Lowest energy at 3/2 flux quanta per cell in an oblique lattice with plane group p1

A spinless charge in the infinite plane has H = (−i∇ − A)² + V, with

V = −0.1 C₁ + 0.1 C₂ + 0.05 C₃
C₁ = cos x
C₂ = cos y
C₃ = sin(x + y)

The coordinates are the phases bᵢ·r of the cell's reciprocal basis, so ∇² = ∂x² + 0.5∂x∂y + 1.5∂y², with energies in units of ħ²b₁²/2m. Reciprocal vectors G = (h, j) have integer entries, and |G|² = h² + 0.5hj + 1.5j². Lengths are in units of 1/b₁. The field B = curl A is uniform, and B times the cell's area is 2π × 3/2. Bound the bottom E₀ of the spectrum.

Bounds are rounded outwards (lower ones down, upper ones up) unless marked ≈, and the factors exp(−X/2) and √(1 − exp(−X)) below are rounded up. Percentages come from the printed numbers.

The cell's area is 4π²/√1.4375, so B ≈ 0.28623011, and without V the Landau levels are (2n + 1)B. Term by term V ≥ −(0.1×1 + 0.1×1 + 0.05×1) = −0.25, and subdividing the cell proves V ≥ v = −0.221. Hence E₀ ≥ B + v ≥ 0.0652. By the diamagnetic inequality, E₀ is also at least its value with no field, which plane waves put above −0.0088. To mix the two, let K = (−i∇ − A)² ≥ B and write H = 0.8K + (0.2K + V). The bracket is at least the bottom of −0.2∇² + V, which plane waves put above −0.0412. So E₀ ≥ 0.8B − 0.0412 ≥ 0.1877, better than either.

Let P project on the lowest Landau level. It turns a wave exp(iG·r) into exp(−X/2) times a unitary, with X = |G|²/2B. These are the waves of V and V²:

wave | G² | sum of coefficients' sizes ≤ | X | exp(−X/2) ≤
C₁ | 1 | 1 | 1.747 | 0.418
C₂ | 1.5 | 1 | 2.62 | 0.270
C₃ | 3 | 1 | 5.24 | 0.073
C₄ = sin x | 1 | 1 | 1.747 | 0.418
C₅ = sin y | 1.5 | 1 | 2.62 | 0.270
C₆ = cos(x − y) | 2 | 1 | 3.49 | 0.175
C₇ = cos(x + y) | 3 | 1 | 5.24 | 0.073
C₈ = cos 2x | 4 | 1 | 6.99 | 0.031
C₉ = cos 2y | 6 | 1 | 10.5 | 0.006
C₁₀ = sin(2x + y) | 6.5 | 1 | 11.4 | 0.004
C₁₁ = sin(x + 2y) | 8 | 1 | 14.0 | 0.001
C₁₂ = cos(2x + 2y) | 12 | 1 | 21.0 | 0.001

So ‖PVP‖ ≤ 0.1×0.418 + 0.1×0.27 + 0.05×0.073 = 0.07245. Each wave leaks out of the level with amplitude √(1 − exp(−X)), so the squared coupling to higher levels is at most (0.1×0.909 + 0.1×0.963 + 0.05×0.998)² ≤ 0.0563. It's also at most ‖PV²P‖, and
V² = 0.01125 + 0.005 C₄ − 0.005 C₅ − 0.01 C₆ − 0.01 C₇ + 0.005 C₈ + 0.005 C₉ − 0.005 C₁₀ + 0.005 C₁₁ − 0.00125 C₁₂
makes that at most 0.01125 + 0.005×0.418 + 0.005×0.27 + 0.01×0.175 + 0.01×0.073 + 0.005×0.031 + 0.005×0.006 + 0.005×0.004 + 0.005×0.001 + 0.00125×0.001 ≤ 0.0174. The two blocks of H are at least B − 0.07245 ≥ 0.21378 and 3B + v ≥ 0.63769. The 2×2 matrix with that diagonal and squared coupling 0.0174 gives E₀ ≥ 0.1760, which is no improvement. From above, the level's Gaussian state damps each wave by exp(−X). Centred at (0, 1)π, where C₁ ≈ 1.00, C₂ ≈ −1.00 and C₃ ≈ 0, it gives E₀ ≤ 0.2616.

The unitaries for (1, 0) and (0, 1) commute up to exp(±2πi × 2/3), so they reduce to 3×3 clock and shift matrices, times phases exp(iθ₁) and exp(iθ₂). Now let P keep N levels. At each θ, Ritz's method gives an upper bound. Any E < (2N + 1)B + v is a lower one if no eigenvalue falls below it on subtracting [PV²P − (PVP)²]/[(2N + 1)B + v − E] (Schur). The best state's energy is stationary in θ, so a grid of half-spacing δ misses it by at most ½Σ|V(G)|(|h| + |j|)²δ² ≈ 0.200δ², an allowance that the lower bounds include.

N | (2N + 1)B + v | E₀ ≥ | E₀ ≤ | width/(B − E₀) | allowance for θ | time
1 | 0.64 | 0.2169 | 0.2379 | 39% | 7.5×10⁻⁵ | 0.4 s
2 | 1.21 | 0.2288 | 0.2377 | 17% | 7.5×10⁻⁵ | 0.4 s
4 | 2.36 | 0.2319 | 0.2336 | 3.2% | 8.4×10⁻⁶ | 0.6 s
8 | 4.64 | 0.232279 | 0.232355 | 0.14% | 8.4×10⁻⁶ | 0.8 s
20 | 11.51 | 0.2322883 | 0.2322967 | 0.016% | 8.4×10⁻⁶ | 1.7 s

So 0.2322883 ≤ E₀ ≤ 0.2322967, and the lattice lowers the energy by between 0.0539334 and 0.0539419. The table's percentages take B − E₀ as 0.0539334. The lowest level's upper bound alone finds 90% of the proved 0.0539334. At other fields:

flux quanta | B | E₀ | B − E₀
0 | 0 | [−0.0088, −0.0087] | [0.0087, 0.0088]
1 | 0.19082 | [0.1444, 0.1446] | [0.0462, 0.0465]
3/2 | 0.28623011 | [0.2322883, 0.2322967] | [0.0539334, 0.0539419]
4 | 0.76328 | [0.6635, 0.6636] | [0.0996, 0.0998]